Is the CCSD density matrix that of any state? Ammonia oxide (H₃NO) with N–H1 at 1.3 Å, (8e, 8o)

The model geometry is C3v, with these bond lengths in Å: N–O 1.31; each N–H 1.05. Angle: H1–N–H2 103°. From there N–H1 is set to 1.3 Å, the pieces moving rigidly. H is the Coulomb Hamiltonian of 8 electrons in the 8 natural orbitals of a ¹A′ CASSCF/cc-pVDZ solution, with 5 inner orbitals (4 a′, 1 a″) kept full. This finite model is defined by its integrals in double precision, and its lower bounds say nothing about the continuum.

Orbitals (Cs labels; main atomic weights):
1 (a′): σ(N–O, N–H); N 2s 55%, H2/H3 1s 27%
2 (a″): σ(N–H2, N–H3); N 2p 61%, H2/H3 1s 38%
3 (a′): σ(N–O); N 2p 48%, O 2p 40%
4 (a′): σ(N–H1); N 2p 54%, H1 1s 39%
5 (a′): σ*(N–H1); H1 1s 54%, N 2p 30%
6 (a′): σ*(N–O); O 2p 45%, N 2p 28%, non-valence 10%
7 (a″): σ*(N–H2, N–H3); H2/H3 1s 56%, N 2p 32%
8 (a′): σ*(N–H2, N–H3); H2/H3 1s 56%, N 2s 21%

The determinant Φ with occupations |22220000⟩ lies at −130.9096 hartree. E is H's lowest singlet eigenvalue, in millihartree (mEh) from there, and −E will be called the correlation energy. Which positivity conditions do the CCSD moments break, and does that take the CCSD energy below E?

Energy bounds are rounded outwards (lower ones down, upper ones up), and the Hartree–Fock, MP2, CCSD and CCSD(T) energies towards E. The bounds' gaps, and the percentages that follow, come from the printed numbers.

⟨H⟩ is linear in the one- and two-electron density matrices (the moments), so its minimum under conditions that every state obeys is a lower bound, here certified in interval arithmetic. The minimizing moments are called the optimum. With annihilators a, occupations n = a†a and their total N, ⟨B†B⟩ ≥ 0 for any linear combination B of monomials aa (D), a†a† (Q) or a†a (G). For aaa (T1) or a†aa (T2), the three-electron terms cancel in ⟨B†B + BB†⟩ ≥ 0. The moments are spin-invariant, and obey the sum rules ⟨X(N − 8)⟩ = ⟨XS_z⟩ = 0 for X = 1 or a†a.

Full CI (924 ¹A′ functions) gives a state Ψ with the leading weights |22220000⟩ 0.942, |22202000⟩ 0.016, |22020200⟩ 0.0069, |11220011⟩ 0.0050, |20220020⟩ 0.0049, |21211010⟩ 0.0033. Ψ proves E ≤ −125.396 and is numerically exact, so a lower bound's gap to that is its own slack. MP2, CCSD (iterated from the CISD amplitudes) and CCSD(T) are floating-point values for the same H, on the restricted Hartree–Fock solution that Φ relaxes to. Its HOMO–LUMO gap is 1.01 hartree. In mEh from Φ, it lies at −0.176, MP2 at −106.496, CCSD at −124.501 and CCSD(T) at −124.913.

The CCSD moments are symmetrized matrix elements between its left (Λ) and right states. They obey the sum rules and give its energy, but since the two states differ, squares need not be positive. Like the optima, they are uncertified. In this selection, n with no arrow counts both spins, and S is an orbital's spin.
rounded mean of | Ψ | CCSD | DQG+T1+T2 | DQG
n₁ | 1.981 | 1.982 | 1.981 | 1.973
n₂ | 1.973 | 1.973 | 1.972 | 1.969
n₃ | 1.972 | 1.973 | 1.972 | 1.969
n₄ | 1.955 | 1.956 | 1.955 | 1.952
n₅ | 0.044 | 0.043 | 0.044 | 0.048
n₆ | 0.026 | 0.026 | 0.026 | 0.031
n₇ | 0.026 | 0.025 | 0.026 | 0.031
n₈ | 0.023 | 0.022 | 0.023 | 0.028
a†₅↑a†₅↓a₄↓a₄↑ | −0.128 | −0.127 | −0.128 | −0.139
a†₆↑a†₆↓a₃↓a₃↑ | −0.085 | −0.084 | −0.085 | −0.098
a†₇↑a†₇↓a₂↓a₂↑ | −0.072 | −0.071 | −0.072 | −0.075
S₂·S₇ | −0.006 | −0.006 | −0.006 | −0.006
S₇·S₈ | −0.005 | −0.005 | −0.005 | −0.005

An eigenvalue is the least value of a condition's mean square over B with coefficients of norm 1. For the CCSD moments:
condition | eigenvalue | its operator B
D | −0.00009 | 0.80 a₅↓a₅↑ − 0.33 a₇↓a₇↑ − 0.25 a₆↓a₆↑ − 0.18 a₆↓a₅↑ + 0.18 a₆↑a₅↓ + …
Q | −0.00008 | 0.77 a†₄↑a†₄↓ − 0.35 a†₁↑a†₄↓ + 0.35 a†₁↓a†₄↑ − 0.27 a†₂↑a†₂↓ − 0.18 a†₃↑a†₃↓ + …
G | −0.00009 | 0.73 a†₄↑a₅↓ − 0.40 a†₂↑a₇↓ + 0.34 a†₃↑a₆↓ + 0.24 a†₁↑a₈↓ − 0.23 a†₁↑a₅↓ + …
T1 | above −10⁻⁵ | –
T2 | −0.00002 | 0.46 n₅↑a₄↑ + 0.33 a†₅↓a₅↑a₄↓ − 0.33 n₄↓a₄↑ + 0.22 a†₆↓a₆↑a₄↓ + 0.22 a†₇↓a₇↑a₄↓ + …

CCSD violates D, for example on orbitals 2 [σ(N–H2, N–H3)], 4 [σ(N–H1)], 5 [σ*(N–H1)] and 7 [σ*(N–H2, N–H3)]. Take B₁ = a₄↑a₂↑ and B₂ = a₇↑a₅↑.
rounded mean of | Ψ | CCSD
B₁†B₁ = n₂↑n₄↑ | 0.964728 | 0.965147
B₂†B₂ = n₅↑n₇↑ | 0.000779 | 0.000381
B₁†B₂ = a†₂↑a†₄↑a₇↑a₅↑ | 0.020153 | 0.019517
In the last column the cross term's size exceeds the Cauchy–Schwarz limit √(0.965147×0.000381) = 0.019176. For B = B₁ − 45B₂, ⟨B†B⟩ = 0.965147 + 2025×0.000381 − 90×0.019517 = −0.019858, against 0.728433 in Ψ.

CCSD violates Q, for example on orbitals 1 [σ(N–O, N–H)], 2 [σ(N–H2, N–H3)], 4 [σ(N–H1)], 5 [σ*(N–H1)] and 7 [σ*(N–H2, N–H3)]. Take B₁ = a†₅↑a†₇↑, B₂ = a†₂↑a†₄↑ and B₃ = a†₁↑a†₂↑.
rounded mean of | Ψ | CCSD
B₁†B₁ = (1−n₅↑)(1−n₇↑) = 1 − n₅↑ − n₇↑ + n₅↑n₇↑ | 0.965832 | 0.966248
B₂†B₂ = (1−n₂↑)(1−n₄↑) = 1 − n₂↑ − n₄↑ + n₂↑n₄↑ | 0.000823 | 0.000400
B₃†B₃ = (1−n₁↑)(1−n₂↑) = 1 − n₁↑ − n₂↑ + n₁↑n₂↑ | 0.000385 | 0.000205
B₁†B₂ = a₇↑a₅↑a†₂↑a†₄↑ = a†₂↑a†₄↑a₇↑a₅↑ | 0.020153 | 0.019517
B₁†B₃ = a₇↑a₅↑a†₁↑a†₂↑ = a†₁↑a†₂↑a₇↑a₅↑ | 0.002464 | 0.002414
B₂†B₃ = (1 − n₂↑)a†₁↑a₄↑ | −0.000024 | −0.000022
For B = B₁ − 42B₂ − 14B₃, the last column gives ⟨B†B⟩ = 0.966248 + 1764×0.000400 + 196×0.000205 − 84×0.019517 − 28×0.002414 − 1176×0.000022 = −0.020864, against 0.702996 in Ψ.

The lower bounds L are:
conditions | L | gap over −E | seconds
DQ | −793.650 | 533% | 0.2
DQG | −142.349 | 14% | 0.3
DQG+T1 | −129.841 | 3.5% | 0.7
DQG+T1+T2 | −125.853 | 0.36% | 4.7
Each comes with an identity ⟨H⟩ − L = a sum of squares, which holds for any moments that obey the sum rules. Split by condition, the certificates found give, in mEh:
certificate | moments | D | Q | G | T1 | T2 | rounding | ⟨H⟩ − L
DQ | Ψ | 331.564 | 336.689 | – | – | – | 0.001 | 668.254
DQ | CCSD | 332.226 | 336.923 | – | – | – | 0.000 | 669.149
DQG | Ψ | 1.749 | 1.642 | 13.561 | – | – | 0.001 | 16.953
DQG | CCSD | 1.718 | 1.559 | 14.571 | – | – | 0.000 | 17.848
DQG+T1 | Ψ | 0.054 | 0.123 | 1.599 | 2.669 | – | 0.000 | 4.445
DQG+T1 | CCSD | 0.020 | 0.028 | 2.611 | 2.681 | – | 0.000 | 5.340
DQG+T1+T2 | Ψ | 0.004 | 0.003 | 0.161 | 0.000 | 0.289 | 0.000 | 0.457
DQG+T1+T2 | CCSD | 0.001 | −0.001 | 0.795 | 0.000 | 0.558 | −0.001 | 1.352

CCSD is at least 0.895 mEh above E (about 0.71% of −E), although no state has its moments. CCSD(T) is at least 0.483 mEh above E (about 0.39% of −E). MP2 is at least 18.900 mEh above E (about 15% of −E).